A particle in a convex pentagon

The vertices are A(0, 0), B(6, 0), C(6, 3), D(2, 3) and E(0, 2). Bound the lowest eigenvalue λ of the continuum −∇² with hard walls.

Bounds are rounded outwards (lower ones down, upper ones up), and mean energies are rounded up. Gaps and errors come from the printed bounds.

Each side has a linear function d that vanishes on it, and a point's distance from it is d/|∇d|.

side | function | length | value at (7/2, 3/2) | length/distance
AB | d₁ = y | 6 | 3/2 | 4
BC | d₂ = 6 − x | 3 | 5/2 | 6/5
CD | d₃ = 3 − y | 4 | 3/2 | 8/3
DE | d₄ = x + 4 − 2y | √5 | 9/2 | 10/9
EA | d₅ = x | 2 | 7/2 | 4/7

The area is S = 17, the perimeter P = 17.2361, and the last column adds up to Q = 9.5492. As d₁ + d₃ = 3, the inradius is R ≤ 3/(1 + 1) ≤ 1.500. With j = 2.4048255… the first zero of J₀, the classical inequalities for convex regions give:

name | inequality | bound
Hersch | λ ≥ (π/2R)² | 1.096
Makai | λ ≥ (πP/4S)² | 0.6341
Faber–Krahn | λ ≥ πj²/S | 1.068
Pólya–Szegő | λ ≤ j²Q/2S | 1.625
Pólya | λ ≤ (πP/2S)² | 2.537

Next, |∇ψ|² = (∂yψ)² + (∂xψ)². The longest chords in these directions are 3×(0, 1) (between D and (2, 0)) and 6×(1, 0) (between E and (6, 2)). On a chord t×v, the squared derivative along v costs at least π²/t², so λ ≥ π²(1/9 + 1/36) ≥ 1.370.

Barta's bound is the infimum of −∇²φ/φ for a positive φ. With φ = d₁ d₂ d₃ d₅ that ratio is

2/(d₁d₃) + 2/(d₂d₅).

Exact Bernstein coefficients on 7 triangles show it to be at least 1.1. At (3, 1.5), where d = (1.5, 3, 1.5, 4, 3), it is 1.111. This bound is at least as good as Hersch's.

Crouzeix–Raviart elements prove λ₂ ≥ 2.32, so Temple's bound is mean − variance/(2.32 − mean). The trial states are d₁d₂d₃d₄d₅ times a polynomial. The mean energy and variance below belong to the polynomial that is best for Temple, and Rayleigh's upper bound has its own.

degree | terms | mean | variance | Temple | Rayleigh | gap/Rayleigh | time
0 | 1 | 1.696 | 1.71 | no bound | 1.696 | – | 8 ms
1 | 3 | 1.502 | 0.419 | 0.989 | 1.476 | 33% | 9 ms
2 | 6 | 1.541 | 0.351 | 1.090 | 1.445 | 25% | 10 ms
4 | 15 | 1.726 | 0.248 | 1.308 | 1.429 | 8.5% | 20 ms
6 | 28 | 1.769 | 0.2222 | 1.365 | 1.425 | 4.2% | 30 ms
8 | 45 | 1.781 | 0.214 | 1.383 | 1.4229 | 2.8% | 60 ms

Lehmann–Goerisch with 436 quintic finite-element functions gives 1.421728 ≤ λ ≤ 1.421729. Measured from the latter, Temple's error at degree 8 is about 33 times Rayleigh's. At D, with 153.4°, ψ grows as r^1.17, but these polynomials as r².